Critical couplings of the well r²e^(−r), from Birman–Schwinger traces

In the continuum in three dimensions, H = −∇² − g v(r) (ħ = 1, mass ½), with v(r) = r²e^(−r). Bound states with ℓ = 1 appear at couplings g₁ < g₂ < …. Bound the first two from the sums Tₙ = Σⱼ gⱼ⁻ⁿ, then repeat for ℓ = 2 and for ℓ = 3.

Bounds are rounded outwards (lower ones down, upper ones up). Percentages come from the printed numbers.

At zero energy the radial function is r f, with f″ + 4f′/r = −g v f and f(0) = 1. It decays when the Jost function D(g) = f(∞) vanishes. Expanding f = Σ(−g)ⁿfₙ gives f₀ = 1 and fₙ₊₁(r) = ∫₀^r s v(s) [1 − (s/r)³] fₙ(s) ds/3, and these nested integrals were enclosed with piecewise Taylor polynomials in 0.3 s. With D = Σ(−g)ⁿdₙ:

d₁ = ∫ r v dr/3 = 2
d₂ ≈ 1.375000, d₃ ≈ 0.4765661, d₄ ≈ 0.09925747, d₅ ≈ 0.01377131, d₆ ≈ 0.001362596

Decimals are shown rounded, and later steps use unrounded values. D is the determinant Π(1 − g/gⱼ) of a positive kernel, so T₁ = d₁, T₂ = d₁T₁ − 2d₂, and so on by Newton's identities:

T₂ ≈ 4.000000 − 2.750000 ≈ 1.250000
T₃ ≈ 2.500000 − 2.750000 + 1.429698 ≈ 1.179698
T₄ ≈ 2.3593964 − 1.7187500 + 0.9531321 − 0.3970299 ≈ 1.196749
T₅ ≈ 1.237462, T₆ ≈ 1.286893

Positivity means Tₙ^(−1/n) < g₁ < Tₙ₋₁/Tₙ. By Bonferroni's inequalities, the first zero of D cut off at order n is a lower bound for odd n and an upper one for even n. A validated node count gives 0.959036 < g₁ < 0.959037, and brackets give each printed bound's relative error, from the middle of that interval.

n | Tₙ^(−1/n) | Tₙ₋₁/Tₙ | zero at order n
1 | 0.500 (48%) | none | 0.500 (48%)
2 | 0.894 (6.8%) | 1.601 (67%) | none
3 | 0.946 (1.4%) | 1.060 (11%) | 0.851 (11%)
4 | 0.9560 (0.32%) | 0.986 (2.8%) | 0.992 (3.4%)
5 | 0.95828 (0.079%) | 0.9671 (0.84%) | 0.9564 (0.27%)
6 | 0.95883 (0.022%) | 0.9616 (0.27%) | 0.95923 (0.020%)

Four traces also define a 2×2 Ritz problem, (T₁ − gT₂)(T₃ − gT₄) = (T₂ − gT₃)², or g² − 8.814314g + 7.644237 = 0. Its roots G₁ ≈ 0.97513 and G₂ ≈ 7.8392 give g₁ ≤ 0.976, 1.6 times closer than T₃/T₄, and g₂ ≤ 7.84. Taking G₂⁻⁴ ≈ 0.000265 out of T₄ raises that trace's bound from 0.956091 to g₁ ≥ 0.956143, which removes 1.8% of its error. Taking G₁⁻² ≈ 1.0517 out of T₂ gives g₂ ≥ 2.24, which is 23% below the node count's g₂ ≈ 2.9181.

For ℓ = 2, the kernel is [1 − (s/r)⁵]/5:
d₁ = ∫ r v dr/5 = 6/5 = 1.2
d₂ ≈ 0.5727728, d₃ ≈ 0.1503141, d₄ ≈ 0.02507712
T₂ ≈ 1.4400000 − 1.1455456 ≈ 0.2944544
T₃ ≈ 0.3533453 − 0.6873274 + 0.4509424 ≈ 0.1169603
T₄ ≈ 0.14035237 − 0.16865547 + 0.18037697 − 0.10030846 ≈ 0.05176541
Then g² − 17.71074g + 34.32792 = 0, so 2.096 ≤ g₁ ≤ 2.216 and, from T₃, 3.42 ≤ g₂ ≤ 15.5.

For ℓ = 3, the kernel is [1 − (s/r)⁷]/7:
d₁ = ∫ r v dr/7 = 6/7 ≈ 0.8571429
d₂ ≈ 0.3120368, d₃ ≈ 0.06548888, d₄ ≈ 0.009050435
T₂ ≈ 0.7346939 − 0.6240736 ≈ 0.1106203
T₃ ≈ 0.094817400 − 0.267460105 + 0.196466636 ≈ 0.02382393
T₄ ≈ 0.0204205121 − 0.0345176031 + 0.0561333245 − 0.0362017418 ≈ 0.005834492
Then g² − 30.39284g + 105.1431 = 0, so 3.618 ≤ g₁ ≤ 3.99 and, from T₃, 5.00 ≤ g₂ ≤ 26.5.

In these two cases node counts give g₁ ≈ 2.1208 and 3.7060, and g₂ ≈ 4.6786 and 6.8641, so g₂/g₁ goes from 3.04 to 2.21 and 1.85. Bargmann's 1/T₁ now falls short of g₁ by 61% and 69%, and T₂^(−1/2) by 13% and 19%. These intervals don't order the second ℓ = 1 level and the first ℓ = 3 level, which the node count puts at g ≈ 2.9181 and 3.7060.

Where the rounded working above lands on a short decimal, the bound is taken one unit further out, to allow for the digits not shown.